Temple's inequality by Wick ordering in three dimensions

A particle in three dimensions has H = −∇² + V with V = x⁴/10 + x²y²/5 + x²z²/4 + 2y⁴ + y²z²/2 + z⁴/4 + x² + 4y² + 4z² (ħ²/2m = 1). E₀ is its lowest energy. Enclose E₀ from the mean and variance of H in a Gaussian.

Bounds are rounded outwards (lower ones down, upper ones up), and energy variances are rounded up. Gaps and percentages come from the rounded numbers as printed.

The ground state is unchanged by every reversal of coordinates that keeps V; let E₁ be the next such level. With V₀ = 16x²/9 + 49y²/9 + 4z²,
  V − V₀ = (1/10)(x² + y² + 5z²/4 − 35/9)² + (19/10)(y² + 5z²/76 − 10/57)² + (13/152)(z² + 11/117)² + z² − 1471/936
V₀'s first such excited state is the one that grows as x² times its Gaussian, at 4/3 + 7/3 + 2 + 8/3 + 8/3 = 11, so E₁ ≥ 11 − 1471/936 > 47/5 = ρ. If E₁ ≥ ρ, then (H − E₀)(H − ρ) ≥ 0, so a state of mean energy η < ρ and variance σ² gives Temple's bounds η − σ²/(ρ − η) ≤ E₀ ≤ η.

If a Gaussian φ² gives x the variance α, the Wick powers :x²: = x² − α, :x³: = x³ − 3αx and :x⁴: = x⁴ − 6αx² + 3α² are orthogonal, with ⟨(:xⁿ:)²⟩ = n!αⁿ. Mixed powers are their products. In them, the constant term of Hφ/φ is η and the rest gives σ².

Take φ = e^(−x²/2 − 3y²/2 − z²), with variances (1/2, 1/6, 1/4). Then
  Hφ/φ = x⁴/10 + x²y²/5 + x²z²/4 + 2y⁴ + y²z²/2 + z⁴/4 − 5y² + 6
    = (1/10):x⁴: + (1/5):x²y²: + (1/4):x²z²: + 2:y⁴: + (1/2):y²z²: + (1/4):z⁴: + (19/48):x²: − (111/40):y²: + (7/12):z²: + 5303/960
  σ² = (1/10)²(3/2) + (1/5)²(1/36) + (1/4)²(1/16) + 2²(1/54) + (1/2)²(1/144) + (1/4)²(3/32) + (19/48)²(1/2) + (111/40)²(1/18) + (7/12)²(1/8) ≤ 0.651
with 66% of that from :y²:. So η = 5303/960 and E₀ ≥ 5303/960 − 0.651/(47/5 − 5303/960) > 5.356.

So 5.356 ≤ E₀ ≤ 5.524, a gap of 3.1% of the zero-point energy. Numerically (uncertified) E₀ ≈ 5.4602. On the same scale the lower bound misses it by 1.9%, and the upper by 1.2%.